Bottom of the lowest band, from local energies, in a face-centred cubic lattice with space group Fd3̄m

A particle in the infinite continuum has H = −∇² + V, where

V = −4 C₁ − C₂
C₁ = sin(x + y) sin z + cos(x − y) cos z
C₂ = cos(2x + 2y) − cos(2x − 2y) + cyclic

Lengths are in units of a/2π and energies of (2πħ/a)²/2m, for a cube of side a. Reciprocal vectors G = (h, j, l) have integer entries that are all even or all odd, and |G|² = h² + j² + l². Bound the least energy E₀, which is measured from V's mean. “+ cyclic” adds the two images, under x → y → z → x, of all the terms before it in its sum.

Bounds are rounded outwards (lower ones down, upper ones up). Percentages come from the printed numbers.

Term by term V ≥ −(4×2 + 1×6) = −14, and subdividing the cell proves V ≥ v = −4.01. To improve on E₀ ≥ −4.01, write H = (∇ + ∇S)†·(∇ + ∇S) + ε, with S real and periodic. Here ε = V + ∇²S − |∇S|² is the local energy of exp(−S). The first term is nonnegative and annihilates exp(−S), so min ε ≤ E₀ ≤ max ε (Barta).

Build S from C₁ and C₂. Each symmetrized wave C below has −∇²C = tC, so its coefficient in ∇Cᵢ·∇Cⱼ is that in CᵢCⱼ times (tᵢ + tⱼ − t)/2.

wave | t | size at most
C₁ | 3 | 2
C₂ | 8 | 6
C₃ = cos(3x + y + z) + cos(3x + y − z) + cos(3x − y + z) − cos(3x − y − z) + cyclic | 11 | 12
C₄ = cos 2x cos 2y cos 2z | 12 | 1
C₅ = cos 4x + cos 4y + cos 4z | 16 | 3
C₆ = cos(3x + 3y + z) − cos(3x + 3y − z) + cos(3x − 3y + z) + cos(3x − 3y − z) + cyclic | 19 | 12
C₇ = cos 4x sin 2y sin 2z + cyclic | 24 | 3
C₈ = cos(4x + 4y) + cos(4x − 4y) + cyclic | 32 | 6

C₁² = 1/2 − (1/4) C₂ + (1/2) C₄, so |∇C₁|² = 3/2 + (1/4) C₂ − (3/2) C₄
C₁C₂ = −(3/2) C₁ + (1/2) C₃ − (1/4) C₆, so ∇C₁·∇C₂ = −6 C₁ + C₆
C₂² = 3 − 2 C₂ − 2 C₅ − 4 C₇ + (1/2) C₈, so |∇C₂|² = 24 − 8 C₂ + 16 C₇ − 4 C₈

For S = s₁C₁ + s₂C₂, ε has mean −1.5 s₁² − 24 s₂², and its terms include C₁ times −4 − 3 s₁ + 12 s₁s₂ and C₂ times −1 − 8 s₂ − 0.25 s₁² + 8 s₂².

The coefficients −4/3 and −0.125 would make ∇²S cancel V. Tuned for a term-by-term estimate, S = −0.83 C₁ − 0.13 C₂ gives
ε = −1.43895 − 0.2152 C₁ + 0.002975 C₂ + 1.03335 C₄ − 0.2158 C₆ − 0.2704 C₇ + 0.0676 C₈.
The waves add up to at most 5.288 in size, so E₀ ≥ −6.73, which is no better than v.

Tuned for the true minimum, S = −0.73 C₁ − 0.099 C₂ gives
ε = −1.034574 − 0.94276 C₁ − 0.262817 C₂ + 0.79935 C₄ − 0.14454 C₆ − 0.156816 C₇ + 0.039204 C₈.
At (0, 0, 0), ε ≈ −1.81, and subdivision proves −1.82 ≤ ε ≤ 3.9 everywhere.

Since min ε is concave in S, it can be maximized numerically, and then proved by subdivision. The listed waves join S in order of their terms' sizes in the last ε above. The shortfall is measured from the upper end of −1.4716 ≤ E₀ ≤ −1.4715, which Ritz's method and a Schur complement give in 850 fully symmetric functions (the ground state is positive, so it has that symmetry).

waves in S | rounded coefficients of C₁, C₂ | E₀ ≥ | relative shortfall | time
C₁ and C₂ | −0.73, −0.100 | −1.81 | 23% | 3.0 s
+ C₄, C₆ | −0.79, −0.11 | −1.62 | 10% | 0.7 s
+ C₃, C₅, C₇, C₈ | −0.81, −0.11 | −1.513 | 2.8% | 0.7 s

Second-order perturbation theory gives −4²×(1/2)/3 − 1²×3/8 ≈ −3.042, which is provably too low, by about 107% of |E₀|.

Scale V by λ, and compare the first row's bound and relative shortfall with those of the Schur complement on the 3 functions of least t, which lowers λV among the rest to a floor proved afresh for each λ. Barta's bounds use the unrounded coefficients.

λ | E₀ at most | floor of λV | rounded coefficients in S | Barta | Schur
0.25 | −0.15436 | −1.01 | −0.26, −0.029 | −0.212 (37%) | −0.15453 (0.11%)
1 | −1.4715 | −4.01 | −0.73, −0.100 | −1.81 (23%) | −1.519 (3.2%)
4 | −9.24 | −16.1 | −1.7, −0.26 | −10.98 (19%) | −13.89 (50%)
16 | −48.9 | −64.1 | −3.5, −0.59 | −53.6 (9.6%) | −84.7 (73%)

Barta's bound is the higher only at λ = 4 and 16.